Choosing moments to bound the energy of an acyclic C₁₂H₁₄ non-Kekulé diradical in the Hubbard model

The molecule is C₁₂H₁₄, with the SMILES [CH2]C(=C)C=CC=CC=CC([CH2])=C. Its 12 carbons, numbered in that order, have one π orbital each, and the 11 bonds are 1–2–3, 4–5–…–11, 2–4 and 10–12. The Hamiltonian is H = −t Σ hᵢⱼ + U Σ nᵢ↑nᵢ↓, where hᵢⱼ = Σσ (c†ᵢσ cⱼσ + h.c.) hops along a bond. Here t = 1 and U = 1, so energies are in units of t.

E₀ is the lowest energy of this finite lattice model with 12 π electrons. Which of 11 families of constraints raise a lower bound on it most cheaply?

Bounds are rounded outwards (lower ones down, upper ones up). Unless stated otherwise, gaps and percentages come from the printed numbers.

The Hückel levels are ±2, ±1.879, ±1.532, ±1, ±0.347 and 0 (twice), so 12 free electrons leave an open shell, with two in the two orbitals at 0, at a total of −13.52. With the interaction, the best determinant found, which breaks spin symmetry with |n↑ − n↓| up to 0.59, gives E₀ ≤ −10.81183, and a Lanczos vector of spin 0 over 853,776 determinants gives E₀ ≤ −11.01355. Their difference, 0.20172, serves as the correlation energy.

A ground state makes the matrix ⟨A†B⟩ positive semidefinite for A, B in any list of operators, and has ⟨A†(Σnᵢ − 12)⟩ = 0, so the least ⟨H⟩ under these conditions is a lower bound. The first list has 1, cᵢσ, nᵢ, nᵢ↑nᵢ↓, cᵢ↑cᵢ↓, the spins Sᵢ and their adjoints. Averaging over spin rotations, particle–hole conjugation and the eight permutations of the atoms that preserve H leaves 124 unknown moments, and the bound is −13.51755, which up to rounding is no better than dropping the interaction. No state has the optimal moments found. They make atom 2 empty, single and double with probabilities p₀ = 0.000, p₁ = 1.000 and p₂ = 0.000, for which Cauchy–Schwarz limits √(⟨h₁₂⟩² + ⟨h₂₃⟩² + ⟨h₂₄⟩²) to √(8p₁)(√p₀ + √p₂) = 0.00, yet they have √(1.280² + 1.280² + 0.835²) = 1.99.

At atom 2 the equations of motion are
  [c₂↑, H] = −c₁↑ − c₃↑ − c₄↑ + n₂↓c₂↑,
  [n₂↓c₂↑, H] = n₂↓c₂↑ − (n₂↓c₁↑ − S⁻₂c₁↓ + c†₁↓c₂↑c₂↓) − (n₂↓c₃↑ − S⁻₂c₃↓ + c†₃↓c₂↑c₂↓) − (n₂↓c₄↑ − S⁻₂c₄↓ + c†₄↓c₂↑c₂↓).
They suggest some of these 11 candidates, each taken together with adjoints, spin-rotated images and i ↔ j:
- Hubbard operators: nᵢ↓cᵢ↑ on the 12 atoms
- bond hops: c†ᵢσ cⱼσ′ on the 11 bonds
- bond pairs: cᵢσ cⱼσ′ on the 11 bonds
- spin-dressed electrons: Sᶻᵢcⱼ↑ + S⁻ᵢcⱼ↓ on the 11 bonds
- pair-dressed holes: c†ⱼ↓cᵢ↑cᵢ↓ on the 11 bonds
- spin twists: Sᵢ×Sⱼ on the 11 bonds
- distant spin dressings: Sᶻᵢcₖ↑ + S⁻ᵢcₖ↓ on the 12 pairs i, k two bonds apart
- distant pairs: cᵢσ cₖσ′ on the 12 pairs i, k two bonds apart
- three-site operators: the spin-½ parts of c†cc, one factor per atom, on the 12 connected triples
- four-site density matrices: ρ ⪰ 0 on the 11 connected sets of four
- stationarity conditions: ⟨[H, A†B]⟩ = 0, true of any eigenstate, for A and B of the form cᵢ↑ or nᵢ↓cᵢ↑

Each round tries every candidate left. The table gives the share of the remaining gap that it closes, and in brackets the moments that it adds. Of those that close at least 2% and a third of the round's largest share, the best per added moment is kept. A row ends when its family is kept. We stop after six rounds. Figures for sets whose bounds aren't printed use unrounded values.

candidate | round 1 | round 2 | round 3 | round 4 | round 5 | round 6
Hubbard operators | 87% (36)
bond hops | 77% (116) | 1% (116) | 1% (116) | 5% (102) | 14% (64)
bond pairs | 41% (42) | 0% (42) | 0% (42) | 0% (37) | 13% (18) | 7% (18)
spin-dressed electrons | 0% (79) | 59% (111) | 58% (177)
pair-dressed holes | 48% (70) | 10% (107) | 10% (175) | 7% (224) | 15% (357) | 20% (357)
spin twists | 0% (21) | 0% (21) | 0% (21) | 1% (21) | 0% (21) | 0.1% (42)
distant spin dressings | 0% (80) | 65% (116)
distant pairs | 0% (95) | 0% (86) | 0% (81) | 0% (81) | 5% (63) | 1% (63)
three-site operators | 0% (412) | 11% (511) | 16% (717) | 43% (869)
four-site density matrices | 92% (1718) | 68% (1700) | 57% (1660) | 34% (1598) | 40% (1452) | 32% (1445)
stationarity conditions | 0% (45) | 0% (31) | 0.1% (31) | 1% (31) | 12% (26) | 2% (26)

round | added | moments | largest block | seconds for the kept set | E₀ ≥ | gap/correlation energy
1 | Hubbard operators | 160 | 10 | 0.1 | −11.34511 | 164%
2 | distant spin dressings | 276 | 19 | 0.2 | −11.12915 | 57%
3 | spin-dressed electrons | 453 | 28 | 0.6 | −11.06188 | 24%
4 | three-site operators | 1322 | 55 | 4.8 | −11.04132 | 14%
5 | bond hops | 1386 | 55 | 5.7 | −11.03739 | 12%
6 | pair-dressed holes | 1743 | 64 | 8.5 | −11.03253 | 9.4%

The distant spin dressings work together with the Hubbard operators: they raise the bound by under 0.001 in round 1, but by 0.21596 in round 2. Once the Hubbard operators are in, the gain from four-site density matrices falls from 2.295 to 0.224. Leaving one family out of the final set multiplies its gap by 5.3 (Hubbard operators), 2.8 (distant spin dressings), 2.2 (spin-dressed electrons), 2.0 (three-site operators), 1.24 (bond hops) and 1.26 (pair-dressed holes).

Here are some uncertified moments of the optima found, beside the symmetry-averaged trial state's. Spin correlations are left out where the energy needn't fix them yet.

moment | round 1 | round 2 | round 6 | trial state
⟨n₁↑n₁↓⟩ | 0.092 | 0.129 | 0.137 | 0.140
⟨n₂↑n₂↓⟩ | 0.211 | 0.200 | 0.220 | 0.221
⟨n₄↑n₄↓⟩ | 0.170 | 0.189 | 0.203 | 0.207
⟨n₅↑n₅↓⟩ | 0.192 | 0.197 | 0.210 | 0.212
⟨n₆↑n₆↓⟩ | 0.182 | 0.194 | 0.208 | 0.212
⟨h₁₂⟩ | 1.249 | 1.238 | 1.243 | 1.250
⟨h₂₄⟩ | 0.859 | 0.851 | 0.852 | 0.837
⟨h₄₅⟩ | 1.472 | 1.503 | 1.519 | 1.533
⟨h₅₆⟩ | 1.085 | 1.056 | 1.045 | 1.032
⟨h₆₇⟩ | 1.397 | 1.434 | 1.455 | 1.472
⟨S₁·S₂⟩ | – | – | −0.200 | −0.201
⟨S₂·S₄⟩ | – | – | −0.087 | −0.081
⟨S₄·S₅⟩ | – | – | −0.281 | −0.283
⟨S₅·S₆⟩ | – | – | −0.133 | −0.124

The mean occupations per one-electron orbital, each rounded on its own, are:

level | round 1 | round 2 | round 6 | trial state
−2.000 | 1.992 | 1.983 | 1.986 | 1.988
−1.879 | 1.991 | 1.983 | 1.987 | 1.987
−1.532 | 1.987 | 1.982 | 1.985 | 1.983
−1.000 | 1.970 | 1.976 | 1.979 | 1.977
−0.347 | 1.812 | 1.889 | 1.905 | 1.933
0.000 | 1.000 | 1.000 | 1.000 | 1.000
0.347 | 0.188 | 0.111 | 0.095 | 0.067
1.000 | 0.030 | 0.024 | 0.021 | 0.023
1.532 | 0.013 | 0.018 | 0.015 | 0.017
1.879 | 0.009 | 0.017 | 0.013 | 0.013
2.000 | 0.008 | 0.017 | 0.014 | 0.012

With the multipliers checked in interval arithmetic, the families kept give −11.03253 ≤ E₀ ≤ −11.01355. For other values of U, here is the bracket with the first list and Hubbard operators, and the share of it that one more family closes. Families that would need 1800 moments or more in the original model are left out.

U | 2 | 4 | 8 | 16
E₀ ≤ | −8.981 | −6.169 | −3.541 | −1.847
E₀ ≥ | −9.690 | −7.335 | −4.717 | −2.627
bond hops | 9% | 14% | 10% | 6%
bond pairs | 0% | 0% | 0% | 0%
spin-dressed electrons | 58% | 56% | 57% | 59%
pair-dressed holes | 9% | 7% | 5% | 2%
spin twists | 0% | 0% | 0% | 0%
distant spin dressings | 52% | 36% | 22% | 10%
distant pairs | 0% | 0% | 0% | 0%
three-site operators | 13% | 14% | 11% | 5%
stationarity conditions | 0% | 0% | 0% | 0%